Sums of squares for a spin-½ chain of period two with XXZ, ZZX and X terms

Each cell n ∈ ℤ has two spins ½, with Pauli matrices (Xₙ, Yₙ, Zₙ) and (X′ₙ, Y′ₙ, Z′ₙ), and

H = Σₙ [−XₙX′ₙZₙ₊₁ − 0.5 ZₙZ′ₙXₙ₊₁ + 0.75 Xₙ].

Bound the ground-state energy per cell, e, by writing H as a constant plus squares.

Bounds are rounded outwards (lower ones down, upper ones up), but values after ≈ are rounded to the nearest. Gaps come from the printed numbers.

Term by term, e ≥ −2.25. Anticommuting terms do better, with a term shared among its translates where that helps: (−X₁X′₁Z₂ + 0.75X₂)² = 1.5625 and (−0.25Z₁Z′₁X₂ − 0.25Z₂Z′₂X₃)² = 0.125, so e ≥ −1.25 − √0.125 ≥ −1.604.

A square A†A has a nonnegative mean, and a Pauli string's lies in [−1, 1]. Write ≃ for equality once summed over translates.
A = 6 + 3X₂ + X′₁Z₂ − 3X₁X′₁Z₂ − 2X₂X′₂Z₃ has A†A = 59 − 6X₁ + 36X₂ + 12X′₁Z₂ − 12X′₂Z₃ − 36X₁X′₁Z₂ − 24X₂X′₂Z₃ ≃ 59 + 30X₁ − 60X₁X′₁Z₂.
B = 6 + 3X₂ + Z₂Z′₂ − 2Z₁Z′₁X₂ − 3Z₂Z′₂X₃ has B†B = 59 + 36X₂ − 6X₃ − 12Z₁Z′₁ + 12Z₂Z′₂ − 24Z₁Z′₁X₂ − 36Z₂Z′₂X₃ ≃ 59 + 30X₁ − 60Z₁Z′₁X₂.
The summand of H is then ≃ (1/60) A†A + (1/120) B†B − 59/40, so e ≥ −59/40 ≈ −1.4750.

Matrix-product states of bond dimension χ give e ≤ −1.344 (χ = 2), −1.359 (χ = 4) and −1.361 (χ = 8 to 32). From its unrounded means, the best has ⟨A†A⟩ = 3.6 and ⟨B†B⟩ = 6.5. With their weights these contribute 0.060 + 0.054 = 0.114, which up to rounding is its excess over −59/40. The best product state found has −1.214, which puts the correlation energy at about 0.147. Gaps to −1.361 below are fractions of that.

A semidefinite program finds the best squares built from all strings, of limited length, in a window of sites (ordered 1, 1′, 2, …), with leftover terms of H bounded by their size:

most factors | most sites spanned | window | strings | e ≥ | gap | time
1 | 1 | 4 | 13 | −2.25 | 605% | 0.01 s
1 | 1 | 12 | 37 | −2.25 | 605% | 0.01 s
2 | 2 | 4 | 40 | −1.664 | 206% | 0.01 s
2 | 2 | 10 | 112 | −1.636 | 187% | 0.02 s
2 | 3 | 6 | 100 | −1.455 | 64% | 0.03 s
3 | 3 | 4 | 112 | −1.519 | 107% | 0.02 s
3 | 3 | 6 | 208 | −1.396 | 24% | 0.06 s
2 | 3 | 10 | 184 | −1.443 | 56% | 0.05 s
3 | 3 | 8 | 304 | −1.387 | 18% | 0.1 s
3 | 3 | 12 | 496 | −1.384 | 16% | 0.2 s
3 | 4 | 6 | 397 | −1.394 | 22% | 0.2 s
4 | 4 | 6 | 640 | −1.394 | 22% | 0.4 s
4 | 4 | 8 | 1024 | −1.382 | 14% | 2 s

So −1.382 ≤ e ≤ −1.361. The lower bound comes from the row (4, 4, 8), by a separate certificate that is not printed. The row (3, 3, 12) falls from −1.384 to −1.388 when the squares may not use XₙX′ₙZₙ₊₁ anywhere, −1.387 without XₙX′ₙYₙ₊₁, −1.387 without Xₙ, −1.386 without Yₙ, −1.386 without the identity, −1.385 without X′ₙZₙ₊₁, −1.385 without ZₙZ′ₙXₙ₊₁ and −1.385 without Zₙ. Other strings, which it uses no more than these, were not tested.

uncertified mean | best row's optimum | trial state
XₙX′ₙZₙ₊₁ | 0.574 | 0.562
ZₙZ′ₙXₙ₊₁ | 0.541 | 0.514
Xₙ | −0.716 | −0.724